Temple and Schur bounds for Ni₄ as a centred triangle

All 4 sites are Ni²⁺ (s = 1). H = Σ J Sᵢ·Sⱼ over 6 bonds (model values, cm⁻¹):
J = 10 on 2–3, 2–4
J = 4 on 3–4
J = −4 on 1–2, 1–4
J = −3 on 1–3
Bound E(S), the lowest energy of total spin S, and find the ground state's spin.

Bounds are rounded outwards (lower ones down, upper ones up), and the squared elements w and the terms of Schur's sum are rounded up. Errors and differences come from the printed numbers.

With S(…) summing spins, H is H₀ = 4 S₃·S₄ + 10 S₂·S(3,4) − 4 S₁·S(2,3,4) plus V = S₁·S₃. If S(3,4) and S(2,3,4) have spins a and b, H₀ has Kambe's levels ε = −3 a(a+1) + 7 b(b+1) − 2 S(S+1) − 14. Also S₁·S₃ ≥ −1×(1 + 1) = −2.

By Weyl, a sector's nth level is at least its nth ε − 2; ρ is this bound for n = 2. Its first Kambe state has ⟨H⟩ = η ≥ E, where each bond of V adds J × projection factors × the dot product of the groups it joins. V's squared elements w to other states follow from 6j symbols, and only nonzero ones are listed. Temple gives E ≥ η − Σw/(ρ − η) if η < ρ. The Schur complement gives E ≥ L if L < ρ and Σ w/(ε − 2 − L) ≤ η − L.

S = 2, 6 multiplets: (a, b) = (2, 1) at ε = −30, (1, 1) at −18, (0, 1) at −12, (2, 2) at −2, …
  η = −30 + 1×(3/4) = −29.25, and ρ = −20.
  To (1, 1) at −18: w < 0.1042
  To (2, 2) at −2: w = 27/80 = 0.3375
  To (1, 2) at 10: w = 1/80 = 0.0125
  Temple: E ≥ −29.25 − 0.4542/9.25 ≥ −29.2992.
  Schur: L = −29.275 works, as 0.1042/9.275 + 0.3375/25.275 + 0.0125/37.275 ≤ 0.01124 + 0.01336 + 0.00034 = 0.02494 ≤ 0.025.

S = 1, 6 multiplets: (a, b) = (1, 0) at ε = −24, (2, 1) at −22, (1, 1) at −10, (0, 1) at −4, …
  η = −24 + 0 = −24, and ρ = −24.
  To (2, 1) at −22: w < 0.55556
  To (1, 1) at −10: w < 0.33334
  To (0, 1) at −4: w < 0.44445
  Temple fails, as η ≥ ρ.
  Schur: L = −24.7707 works, as 0.55556/0.7707 + 0.33334/12.7707 + 0.44445/18.7707 ≤ 0.720852 + 0.026102 + 0.023678 = 0.770632 ≤ 0.7707.

Diagonalization certifies −29.2728377 ≤ E(2) ≤ −29.2728376. Errors from that upper end, relative to η − E ≈ −29.25 + 29.2728376 = 0.0228376, with Schur and Ritz keeping the lowest Kambe states exactly:
  Weyl: ≥ −32 (11942%)
  Temple: ≥ −29.2992 (115%)
  1 state: ≥ −29.275 (9.5%), ≤ −29.25 (100%)
  2 states: ≥ −29.27369 (3.7%), ≤ −29.2590 (61%)
  3 states: ≥ −29.27368 (3.7%), ≤ −29.2590 (61%)
  5 states: ≥ −29.2728378 (<0.01%), ≤ −29.2728369 (<0.01%)
With the true second level, about −17.84, in place of ρ, Temple's formula would give −29.25 − 0.4542/11.41 ≈ −29.2898, an error of 74%.

For other spins Weyl gives E(0) ≥ −20 from (2, 1), E(3) ≥ −16 from (2, 2), E(4) ≥ 10 from (2, 3). So S = 2 is lowest, by between −24.7707 + 29.2728376 = 4.5021376 and −24 + 29.2728377 = 5.2728377 cm⁻¹.